Lower bounds from smaller clusters, for charges (+3, +3, −2, −2) of masses (10, 1, 1, 1) in a plane

Four point charges move in a continuous plane, with H = Σ pᵢ²/2mᵢ + Σᵢ<ⱼ qᵢqⱼ/rᵢⱼ and ħ = 1. Particles 1 to 4 have charges +3, +3, −2, −2 and masses 10, 1, 1, 1. E is the bottom of the spectrum, at zero total momentum, with identical particles symmetric in space. Labels such as 13 name groups of particles. Bound E by splitting H.

Bounds are rounded outwards (lower ones down, upper ones up). Gaps, and percentages of them, come from the printed numbers.

If H is split into pieces, E is at least the sum of their ground energies. An attraction −g/r with kinetic energy νk²/2, where the momentum k is conjugate to the separation, has the ground energy −2g²/ν. An isolated pair has ν = 1/mᵢ + 1/mⱼ:
attracting pairs | g | ν | energy alone
13, 14 | 6 | 1.1 | −65.45
23, 24 | 6 | 2 | −36

Drop the repulsions (12, 34) and divide each particle's kinetic energy equally among its attractions. Rounded down, the pairs get ν₁₃ = ν₁₄ = 0.55; ν₂₃ = ν₂₄ = 1, so E ≥ −2[2 × 36/0.55 + 2 × 36/1] ≥ −405.82. Better, particle 1 gives 0.5 to 13 and 0.5 to 14; 2 gives 0.5 to 23 and 0.5 to 24; 3 gives 0.72 to 13 and 0.28 to 23; 4 gives 0.72 to 14 and 0.28 to 24. Then ν₁₃ = ν₁₄ = 0.77; ν₂₃ = ν₂₄ = 0.78, and E ≥ −2[2 × 36/0.77 + 2 × 36/0.78] ≥ −371.63.

At zero total momentum p₁ can be eliminated, and any combination Σcₙpₙ with cⱼ − cᵢ = 1 (and c₁ = 0) is conjugate to the separation of i and j. A semidefinite program picks
k₁₃ = 0.306p₂ + p₃ + 0.111p₄, ν₁₃ = 0.898
k₁₄ = 0.306p₂ + 0.111p₃ + p₄, ν₁₄ = 0.898
k₂₃ = −0.619p₂ + 0.381p₃ − 0.107p₄, ν₂₃ = 1.213
k₂₄ = −0.619p₂ − 0.107p₃ + 0.381p₄, ν₂₄ = 1.213
To three decimals, Σνk² is 1.098p₂² + 1.099p₃² + 1.099p₄² + 0.199p₂·p₃ + 0.199p₂·p₄ + 0.201p₃·p₄, and twice the kinetic energy is 1.1p₂² + 1.1p₃² + 1.1p₄² + 0.2p₂·p₃ + 0.2p₂·p₄ + 0.2p₃·p₄. Unrounded, the latter minus the former is positive semidefinite. So E ≥ −2[2 × 36/0.898 + 2 × 36/1.213] ≥ −279.08.

A triple can also keep part of a repulsion. Each takes a positive part of the kinetic form, which fixes its three ν (rounded here, with their shares of the isolated values; the rest of each is spent in triples that lack that pair). Its energy is at least inf (hφ)/φ for its Hamiltonian h and any φ > 0 (Barta). Here log φ is a polynomial of 255 terms in compactified distances, and Bernstein expansions verify the infimum. With optimized shares:
134: potential −3/r₁₃ − 3/r₁₄ + 3.76/r₃₄, with ν₁₃ = 0.4696 (43%), ν₁₄ = 0.4696 (43%), ν₃₄ = 0.3551 (18%). Its pair 13 alone would have −38.33, and the triple is above −38.919.
234: potential −0.24/r₂₃ − 0.24/r₂₄ + 0.24/r₃₄, with ν₂₃ = 0.07769 (3.9%), ν₂₄ = 0.07769 (3.9%), ν₃₄ = 0.00535 (0.27%). Its pair 23 alone would have −1.483, and the triple is above −1.897.
123 (and likewise 124): potential −3/r₁₃ − 5.76/r₂₃ + 4.5/r₁₂, with ν₁₃ = 0.6038 (55%), ν₂₃ = 1.6060 (80%), ν₁₂ = 0.3842 (35%). Its pair 23 alone would have −41.32, and the triple is above −42.180.
So E ≥ −38.919 − 1.897 − 2 × 42.180 ≥ −125.18.

From above, 200 correlated Gaussians give E ≤ −108.99, in ball arithmetic. Relative to that energy:
pieces | E ≥ | gap | seconds
pairs, equal shares | −405.82 | 272% | –
pairs, tuned shares | −371.63 | 241% | –
pairs, mixed momenta | −279.08 | 156% | 0.01
triples | −125.18 | 15% | 110
Thus −125.18 ≤ E ≤ −108.99, from the row for triples. Triples close 90% of the gap that pairs leave.

The rest is uncertified. The triples' own trial energies add up to −123.10, so up to about 13% of their gap comes from bounding them, and the rest from the splitting. With the repulsions dropped, the best triples would give about −266. In the Gaussian state the repulsion is 51.2 (12) and 32.6 (34), or 49% of the pairs' gap of 170.09. Each triple's mean in that state exceeds its bound. The last column is the loss, relative to |E|, of the best splitting without that triple and its copies.
triple | mean | excess, over all copies | loss without it
134 | −32.776 | 6.143 | 17%
234 | −0.786 | 1.111 | under 0.5%
123 (×2) | −37.719 | 8.922 | 83%

The relaxations' optimal ⟨1/r⟩, beside the Gaussian state's:
pairs | coupling | pairs' optimum | triples' optimum | Gaussians
12 | +9 | dropped | 5.5 | 5.69
13, 14 | −6 | 26.7 | 16 | 16.5
23, 24 | −6 | 19.8 | 10 | 8.65
34 | +4 | dropped | 5.2 | 8.16